Free energy of the Ising antiferromagnet in a field on a three-dimensional net with coordination 4 and 6

The infinite net has sites A, B, C and D in each cell (x,y,z). The bonds are A–B, A–B(−1,0,0), A–B(0,1,0), A–D(0,1,−1), B–B(0,1,0), B–C, C–D, C–D(1,0,0), C–D(1,1,0) and their translates, where a bare letter means cell 0. Each site has a spin + or −, and δᵢⱼ is 1 for equal spins and 0 otherwise, while uᵢ is 1 for + and 0 for −. The Boltzmann weight has a factor (1/2)^δᵢⱼ for each bond and 5^uᵢ for each site. Up to a shift of the energy's zero, that is H = −ΣJσᵢσⱼ − hΣσᵢ with βJ = −0.347 and βh = 0.805. Z sums these weights on a box of N sites with free boundaries. Bound p = lim (ln Z)/N, which is −βf per site.

Bounds are rounded outwards (lower ones down, upper ones up), and the gaps between them come from the printed numbers.

Give the states +, − independent probabilities (9/10, 1/10) on A; (2/5, 3/5) on B; (11/12, 1/12) on C; (1/3, 2/3) on D. By Gibbs–Bogoliubov, p is at least any state's entropy plus its mean log weight, here 0.4804 + 0.9117 ln(1/2) + (51/80) ln 5, so p ≥ 0.8744.

Order the sites by z, then y, then x, then letter, and write the weight as a product of one factor W per site, which depends on that site and on a few earlier ones, its shield. Summing over the last site turns its W into a number R(shield), and so on backwards, so each site multiplies Z by between min R and max R. Moving a positive factor from some sites in one W to their translates in another leaves p unchanged, and can make R more even. Each site is numbered 0, and its shield 1, 2, … is the first k of its list, but always includes those before the semicolon, with which it interacts.
A: B(−1,0,0), D(0,1,−1); A(0,−1,0), B(0,−1,0), D(0,2,−1), D(1,2,−1), D(1,1,−1), C(−1,0,0), D(1,3,−1), D(0,3,−1)
B: A, B(0,−1,0), A(0,−1,0); D(1,1,−1), D(1,2,−1), A(1,−1,0), B(1,−1,0), D(0,2,−1), C(−1,0,0), C(0,−1,0)
C: B; C(−1,0,0), C(0,−1,0), C(−1,−1,0), A(1,−1,0), B(1,−1,0), A, C(1,−1,0), D(0,−1,0), D(1,2,−1)
D: C, C(−1,0,0), C(−1,−1,0); D(0,−1,0), D(−1,0,0), D(−1,−1,0), D(0,−2,0), D(1,−1,0), D(−1,−2,0), C(0,−1,0)

With nothing moved, only the sites that interact with site 0 matter.
A: W = (1/2)^(δ₀₁ + δ₀₂) · 5^u₀, so R(++) = 5/4 + 1 = 9/4, R(+−) = R(−+) = 5/2 + 1/2 = 3, R(−−) = 5 + 1/4 = 21/4.
B: W = (1/2)^(δ₀₁ + δ₀₂ + δ₀₃) · 5^u₀, so R(+++) = 5/8 + 1 = 13/8, R(++−) = R(+−+) = R(−++) = 5/4 + 1/2 = 7/4, R(+−−) = R(−+−) = R(−−+) = 5/2 + 1/4 = 11/4, R(−−−) = 5 + 1/8 = 41/8.
C: W = (1/2)^δ₀₁ · 5^u₀, so R(+) = 5/2 + 1 = 7/2, R(−) = 5 + 1/2 = 11/2.
D: W = (1/2)^(δ₀₁ + δ₀₂ + δ₀₃) · 5^u₀, so R(+++) = 5/8 + 1 = 13/8, R(++−) = R(+−+) = R(−++) = 5/4 + 1/2 = 7/4, R(+−−) = R(−+−) = R(−−+) = 5/2 + 1/4 = 11/4, R(−−−) = 5 + 1/8 = 41/8.
Hence 9/4 × 13/8 × 7/2 × 13/8 ≤ e^(4p) ≤ 21/4 × 41/8 × 11/2 × 41/8, and 0.758 ≤ p ≤ 1.658.

At k = 1, move factors from 2,3 of B to 0,1 of B; 1 of A to 0 of B; 2 of A to 0 of D; 2 of B to 0 of B; 1 of C to 0 of B; 1 of D to 0 of C; 2 of D to 0 of C and 3 of D to 0 of C.
A: W = (1/2)^(δ₀₁ + δ₀₂) · 5^u₀ · (3/2)^(u₁ + u₂), so R(++) = 45/16 + 9/4 = 81/16, R(+−) = R(−+) = 15/4 + 3/4 = 9/2, R(−−) = 5 + 1/4 = 21/4.
B: W = (1/2)^(δ₀₁ + δ₀₂ + δ₀₃) · 5^u₀ · (9/7)^(−u₀ + u₂ + δ₀₁ − δ₂₃) · (2/3)^u₀ · (4/5)^u₀, so R(+++) = 1.333, R(++−) = 1.500, R(+−+) = 1.167, R(+−−) = 1.231, R(−++) = 0.5185 + 0.6429 ≈ 1.161, R(−+−) = 1.3333 + 0.4133 ≈ 1.747, R(−−+) = 1.358, R(−−−) = 1.738.
C: W = (1/2)^δ₀₁ · 5^u₀ · (5/4)^u₁ · (3/4)^(3u₀), so R(+) = 675/512 + 5/4 = 1315/512, R(−) = 135/64 + 1/2 = 167/64.
D: W = (1/2)^(δ₀₁ + δ₀₂ + δ₀₃) · 5^u₀ · (2/3)^u₀ · (4/3)^(u₁ + u₂ + u₃), so R(+++) = 80/81 + 64/27 = 272/81, R(++−) = R(+−+) = R(−++) = 40/27 + 8/9 = 64/27, R(+−−) = R(−+−) = R(−−+) = 20/9 + 1/3 = 23/9, R(−−−) = 10/3 + 1/8 = 83/24.
Hence, rounding outwards, 9/2 × 1.161 × 1315/512 × 64/27 ≤ e^(4p) ≤ 21/4 × 1.747 × 167/64 × 83/24, and 0.864 ≤ p ≤ 1.105.

Next, arbitrary moved factors are optimized for each side separately, the lower one by a local search. The upper bound is then the Markov entropy decomposition, which replaces the entropy per site by that of a site given its shield. Gaps are relative to Δ = p − 0.7181, the gain over uniformly random states, which is 0.233 at the midpoint of the best bounds.
k | shield states | p ≥ | p ≤ | gap/Δ | time
1 | 22 | 0.911 | 1.032 | 52% | 0.2 s
2 | 24 | 0.912 | 1.005 | 40% | 0.2 s
3 | 32 | 0.914 | 1.005 | 39% | 0.2 s
4 | 64 | 0.931 | 0.977 | 20% | 0.2 s
6 | 256 | 0.933 | 0.970 | 16% | 0.5 s
8 | 1,024 | 0.938 | 0.965 | 12% | 1 s
10 | 4,096 | 0.942 | 0.960 | 7.7% | 8 s

The Bethe approximation, 0.9572, is not excluded by the bounds. At k = 6, the upper bound is 1.658 with nothing moved, 1.085 with one-site factors, 0.975 with pairs and 0.970 with triples, as with all factors.

The local distribution that attains the k = 10 upper bound has, uncertified, ⟨δᵢⱼ⟩ = 0.382 and ⟨uᵢ⟩ = 0.629, against 0.405 and 0.638 in the product state. With the weight 5^(uᵢ) changed to w^(uᵢ), the bounds on p are these.
w | product state ≥ | k = 6 ≥ | k = 6 ≤
2 | 0.323 | 0.380 | 0.432
3 | 0.558 | 0.616 | 0.662
4 | 0.733 | 0.792 | 0.833
5 | 0.874 | 0.933 | 0.970
6 | 0.992 | 1.051 | 1.085
8 | 1.185 | 1.243 | 1.272
15 | 1.636 | 1.688 | 1.707